Glauber dynamics of a lattice gas on the anisotropic triangular lattice

Every site of the anisotropic triangular lattice (each site has 4 slanted bonds and 2 horizontal bonds) has a particle (●) or none (○). A configuration's weight has a factor 2 per slanted bond with both ends occupied, 1/2 per horizontal bond with both ends occupied and 1/4 per particle. At rate 1 each site is redrawn given the rest. Bound the generator's least nonzero decay rate Δ, for all large periodic systems whose sides are multiples of 6 cells.

All bounds and ranges are rounded outwards (lower limits down, upper ones up). The percentage width comes from the printed bounds.

Dobrushin's bound. A one-site difference between two coupled copies heals at rate 1. It spreads to a neighbour no faster than its influence, the total variation by which it changes that neighbour's law. So Δ ≥ 1 − Σ influence. Throughout, outside neighbours are treated as independent, even if shared or adjacent, which only adds cases. A site's law, as one neighbour (the partner) changes, with one row for each value of its odds:
other neighbours | odds ●:○ without the partner | P(●) if the partner is ●, ○ | influence
slanted bond:
slanted ●●●, horizontal ●● | 1:2 | 1/2, 1/3 | 1/6
slanted ●●●, horizontal ●○ | 1:1 | 2/3, 1/2 | 1/6
slanted ●●●, horizontal ○○ | 2:1 | 4/5, 2/3 | 2/15
slanted ●●○, horizontal ●● | 1:4 | 1/3, 1/5 | 2/15
slanted ●○○, horizontal ●● | 1:8 | 1/5, 1/9 | 4/45
slanted ○○○, horizontal ●● | 1:16 | 1/9, 1/17 | 8/153
horizontal bond:
slanted ●●●●, horizontal ● | 2:1 | 1/2, 2/3 | 1/6
slanted ●●●●, horizontal ○ | 4:1 | 2/3, 4/5 | 2/15
slanted ●●●○, horizontal ● | 1:1 | 1/3, 1/2 | 1/6
slanted ●●○○, horizontal ● | 1:2 | 1/5, 1/3 | 2/15
slanted ●○○○, horizontal ● | 1:4 | 1/9, 1/5 | 4/45
slanted ○○○○, horizontal ● | 1:8 | 1/17, 1/9 | 8/153
Here 1 − (4·1/6 + 2·1/6) is 0, so it fails.

Pairs. Minus the generator is a sum H of projectors hₓ = 1 − (conditional average over site x), which commute unless adjacent, so H² ≥ H + Σ{h,h′} over bonds. Also {h,h′} ≥ −c(h + h′), with c the two sites' maximal correlation given the rest. The largest distinct values:
bond | their odds without each other | joint weights | c²
slanted | 1:2, 1:2 | [[1,1], [1,2]] | 1²/(2·3·2·3) = 1/36
horizontal | 2:1, 2:1 | [[2,2], [2,1]] | 2²/(4·3·4·3) = 1/36
So the largest c on each bond equals the largest influence, and this gains nothing on Dobrushin.

The coefficient of h may depend on the other sites, which h leaves alone. An exact check shows {h,h′} + ah + a′h′ ≥ 0 with these a, listed by the site's odds without its partner, for partner ●, ○:
slanted bond: 1:2 → 0.121, 0.204; 2:1 → 0.187, 0.204; 1:4 → 0.075, 0.188; 1:8 → 0.033, 0.162; 1:16 → 0.005, 0.157; 1:1 → 0.16, 0.206
horizontal bond: 2:1 → 0.207, 0.107; 4:1 → 0.151, 0.075; 1:1 → 0.235, 0.122; 1:2 → 0.229, 0.105; 1:4 → 0.204, 0.073; 1:8 → 0.135, 0.047
Over its bonds, a site's a add up, for example, to 0.204 + 3·0.075 + 2·0.235 = 0.899 amid slanted ●●●○, horizontal ●●; 3·0.121 + 0.206 + 0.207 + 0.122 = 0.898 amid slanted ●●●○, horizontal ●○; 2·0.188 + 2·0.033 + 2·0.229 = 0.9 amid slanted ●●○○, horizontal ●●; 2·0.204 + 2·0.075 + 0.235 + 0.105 = 0.898 amid slanted ●●○○, horizontal ●○; 0.204 + 3·0.16 + 2·0.107 = 0.898 amid slanted ●●●○, horizontal ○○; 2·0.121 + 2·0.206 + 2·0.122 = 0.898 amid slanted ●●○○, horizontal ○○; 3·0.204 + 0.075 + 2·0.105 = 0.897 amid slanted ●○○○, horizontal ○○. The largest possible sum is 0.9, so Δ ≥ 0.1.

Clusters. A semidefinite program shares the products in H² among the bonds and the connected sets of k sites, so that each set's Σb{h,h′} + Σah is ≥ 0 for every boundary. Then Δ ≥ 1 − Σa, summed over the sets that contain a site.
k | shapes | boundary cases | Δ ≥ (each a constant) | Δ ≥ (each a depends on the neighbours) | unknowns in the latter | seconds
2 | 2 | 42 | none | 0.104 | 24 | 0.03
3 | 4 | 507 | 0.499 | 0.535 | 166 | 0.8
Without the positive products of non-neighbours, k = 3 gives 0.535.

Upper bound. Δ ≤ ⟨H²⟩/⟨H⟩ for any test function. Take Σεₓuₓ, with u = 1, 0 on ●, ○ and ε having phases in multiples of π/3 whose differences have mean cosine 1/2 on slanted bonds and −1/2 on horizontal bonds (averaging over the pattern's symmetric images gives every such bond that mean). With dₓ = hₓuₓ, the ratio is 1 + 2Σ_bonds Re(ε*ε′)⟨dd′⟩/Σ_sites |ε|²⟨d²⟩. Each average lies between its extremes over all boundary conditions of a surrounding patch:
patch | ⟨d²⟩ | ⟨dd′⟩ slanted | ⟨dd′⟩ horizontal | Δ ≤
10 sites (0.02 s) | 0.145 to 0.221 | −0.0327 to −0.0182 | 0.0166 to 0.0321 | 0.761
14 sites (0.04 s) | 0.157 to 0.216 | −0.0315 to −0.0195 | 0.0178 to 0.0291 | 0.738
20 sites (0.9 s) | 0.178 to 0.201 | −0.0296 to −0.0218 | 0.0201 to 0.0277 | 0.684
Per cell, the last is 1 + (−2·0.0218 − 0.0201)/(0.201). So 0.535 ≤ Δ ≤ 0.684, a width of 22% of the upper bound.